Exact dimer ground states of a spin-½ chain with one dimer per cell

Each cell n ∈ ℤ has spins aₙ and bₙ of length ½ (ħ = 1), in that order. With Tₙ = aₙ + bₙ,

H = D + λV, D = Σₙ 0.5 Tₙ², V = Σₙ [bₙ·Tₙ₊₁ + 2 bₙ₊₁·Tₙ].

Singlets on these dimers have energy 0. Bracket the range −λ₋ ≤ λ ≤ λ₊ in which no state is lower.

Bounds are rounded outwards (lower ones down, upper ones up). Percentages come from the printed bounds.

If C is a spin, or a sum of spins, outside a dimer of total spin T, and has length at most ℓ, then −r T²/2 ≤ C·T ≤ ℓ T²/2, with r = 1 for ℓ = ½ and ℓ + 1 otherwise, the triplet being the worst case. H ≥ 0 as long as each dimer's term in D pays for its terms in λV.

For λ > 0, the terms of V, grouped by dimer, obey (bₙ₋₁ + bₙ₊₁)·Tₙ + bₙ₊₁·Tₙ ≥ −(2 + 1) Tₙ²/2, so λ₊ ≥ 1/3. H is also the sum of the translates of

0.08 T₁² + 0.18 T₂² + 0.17 T₃² + 0.07 T₄² + λ[0.46 b₂·T₃ + 0.54 b₃·T₄ + 0.66 b₂·T₁ + 0.96 b₃·T₂ + 0.38 b₄·T₃],

which on a₁…b₄ first turns negative at |λ| = 0.4132 for total spin 0, 0.3901 for 1, 0.4117 for 2 and 0.7351 for 3 (and no sooner for any other), so λ₊ ≥ 0.39.

Any state with ⟨λV⟩ < 0 wins once |λ| > ⟨D⟩/|⟨V⟩|. Trial states that gained little or nothing are left out. As a product state that repeats every cell, couple a₁ with b₂ to a singlet, so that ⟨a₁·b₂⟩ = −3/4. Per cell this has ⟨D⟩ = 3/4 and ⟨V⟩ = −3/2, so λ₊ ≤ 1/2. The best state of a finite run, with singlets elsewhere, gives λ₊ ≤ 0.4950 on a₁…b₃ (total spin 1), 0.4506 on a₁…b₄ (1), 0.4320 on a₁…b₅ (1) and 0.4231 on a₁…b₆ (1). Matrix-product states of bond dimension χ give λ₊ ≤ 0.4844/1.1657 ≤ 0.4156 (χ = 8) and 0.37283/0.90588 ≤ 0.4116 (χ = 16). Sharing each term among its copies in a cluster, equally or optimally, gives these lower bounds on λ₊:

best cluster tried of each length | equal shares | optimized | short of 0.4116 by | time
a₁…b₂ | 0.321 | 0.333 | 19% | 0.01 s
a₁…a₃ | 0.321 | 0.333 | 19% | 0.02 s
a₁…b₃ | 0.3299 | 0.378 | 8.2% | 0.02 s
b₁…b₄ | 0.312 | 0.379 | 7.9% | 0.02 s
a₁…b₄ | 0.337 | 0.390 | 5.2% | 0.04 s
b₁…b₅ | 0.326 | 0.3909 | 5.0% | 0.06 s
a₁…b₅ | 0.345 | 0.397 | 3.5% | 0.2 s
b₁…b₆ | 0.338 | 0.397 | 3.5% | 0.6 s
a₁…b₆ | 0.352 | 0.401 | 2.6% | 4 s

So 0.401 ≤ λ₊ ≤ 0.4116. The lower bound comes from the row a₁…b₆, and the upper from the state with χ = 16, by separate certificates that are not printed.

For λ < 0, the terms of −V, grouped by dimer, obey −(bₙ₋₁ + bₙ₊₁)·Tₙ − bₙ₊₁·Tₙ ≥ −(1 + 1/2) Tₙ²/2, so λ₋ ≥ 2/3.

As a product state that repeats every cell, point a₁, b₁ up. Per cell this has ⟨D⟩ = 1 and ⟨V⟩ = 3/2, so λ₋ ≤ 2/3. So λ₋ = 2/3 exactly.